The equation of state of the Kondo lattice model on the honeycomb lattice

Spin-½ electrons move on an infinite two-dimensional lattice with sites A and B in each cell. Each site i also has a localized spin ½, labelled i′. Each cell's bonds, with the far end's cell offset in brackets, are A–B, B–A(1,0), B–A(0,1). Each site has three bonds.

  H = −Σ_bonds t T_ij + Σ_sites J_K S_i·S_i′,

with T_ij = Σ_σ (c†_iσ c_jσ + h.c.), n_i = n_i↑ + n_i↓ and S_i the spin at i. Here t = 1 and J_K = −2. Let e(n) be the ground-state energy per site at n electrons per site. What do bounds on it prove about the chemical potential, the charge gap at n = 1 and phase separation?

Bounds are rounded outwards (lower ones down, upper ones up), and the lines' intercepts down; a tiny safety margin can shift even round values. Percentages come from the printed numbers.

Lower bounds come from Anderson's argument. In a symmetry-averaged state equivalent terms have equal means, so one cell of H − μ Σ n_i has the same mean as any cluster operator h with the same total coefficient for each type of term. That mean is at least the lowest level of h over all particle numbers. All sites are equivalent. The coefficients are optimized on the sites A00 B00 A01, and then on A00 B00 A01 B01 A10, there with T_ij and S_i·S_j allowed on further pairs, in 22 s a point. Sites are named by position, so B10 is site B of cell (1,0). Upper bounds are from mean-field states or strips in matrix-product states of bond dimension up to 64. The gap between the two is given relative to the energy that the upper bound gains over uncorrelated sites, filled at random so as to minimize just the on-site terms.

At n = 1, with sites numbered from 1 as listed, the coefficients on three sites round to
  h = −3(T_12 + T_23)/2 − 4 S_2·S_2′.
With 0, 1, 2, … electrons the lowest levels are about 0.00, −2.68, −4.480, −4.480, −4.480, −2.68, 0.00. The proved minimum gives e ≥ −4.4805/2 ≥ −2.241.

The table's other lower bounds, including all those on 5 sites, come from separate certificates that are not shown. Unless stated otherwise, what follows uses the better lower bound in each row. Each certificate holds at every density, as a line of slope μ below e(n).
n | lower bound, 3 sites | lower bound, 5 sites | upper bound | uncorrelated sites | gap | the better bound's line
1/4 | −0.876 | −0.841 | −0.686 | −0.125 | 28% | −0.14 − 2.806n
1/2 | −1.625 | −1.434 | −1.151 | −0.250 | 31% | −0.649 − 1.57n
3/4 | −2.152 | −1.742 | −1.474 | −0.375 | 24% | −1.072 − 0.894n
1 | −2.241 | −1.868 | −1.671 | −0.500 | 17% | −1.868
5/4 | −2.152 | −1.742 | −1.474 | −0.375 | 24% | −2.861 + 0.895n
Exactly, e(0) = 0 and e(2) = 0.

Since e is convex, its slopes on either side of n lie between those of any chords to a lower and a higher density. The best chords give:
  n = 1/4: μ ≥ (−0.841 − 0)/0.25 ≥ −3.37 and μ ≤ (−1.474 + 0.841)/0.5 ≤ −1.26
  n = 1/2: μ ≥ (−1.434 − 0)/0.5 ≥ −2.87 and μ ≤ (−1.671 + 1.434)/0.5 ≤ −0.47
  n = 3/4: μ ≥ (−1.742 + 0.686)/0.5 ≥ −2.12 and μ ≤ (−1.671 + 1.742)/0.25 ≤ 0.29
  n = 1: μ ≥ (−1.868 + 1.151)/0.5 ≥ −1.44 and μ ≤ (−1.474 + 1.868)/0.25 ≤ 1.58
  n = 5/4: μ ≥ (−1.742 + 1.671)/0.25 ≥ −0.29 and μ ≤ (0 + 1.742)/0.75 ≤ 2.33
The charge gap at n = 1, the jump of the slope, is at most 1.58 + 1.44 = 3.02. Chords cannot show that it is positive.

If two densities coexist, e is linear between them. That rules out these pairs, and any that enclose them:
  0 and 3/4: mixed with weights 2/3 and 1/3, they have energy at least −0.581, but e(1/4) ≤ −0.686;
  1/2 and 5/4: mixed with weights 1/3 and 2/3, they have energy at least −1.640, but e(1) ≤ −1.671;
  1 and 2: mixed with weights 3/4 and 1/4, they have energy at least −1.401, but e(5/4) ≤ −1.474.

At a given μ the density minimizes e − μn. A line a + sn and a trial value Φ of e − μn then require a + (s − μ)n ≤ Φ.
  At μ = −2.1 the state with n = 1/4 reaches −0.161, so n ≥ (−0.161 + 0.140)/(−2.806 + 2.1) ≥ 0.02 and n ≤ (−0.161 + 1.072)/(−0.894 + 2.1) ≤ 0.76.
  At μ = −1.3 the state with n = 1/2 reaches −0.501, so n ≥ (−0.501 + 0.140)/(−2.806 + 1.3) ≥ 0.23 and n ≤ (−0.501 + 1.868)/(0 + 1.3) ≤ 1.06.
  At μ = −0.6 the state with n = 1 reaches −1.071, so n ≥ (−1.071 + 0.649)/(−1.57 + 0.6) ≥ 0.43 and n ≤ (−1.071 + 2.861)/(0.895 + 0.6) ≤ 1.20.
  At μ = 0.2 the state with n = 1 reaches −1.871, so n ≥ (−1.871 + 1.072)/(−0.894 − 0.2) ≥ 0.73 and n ≤ (−1.871 + 2.861)/(0.895 − 0.2) ≤ 1.43.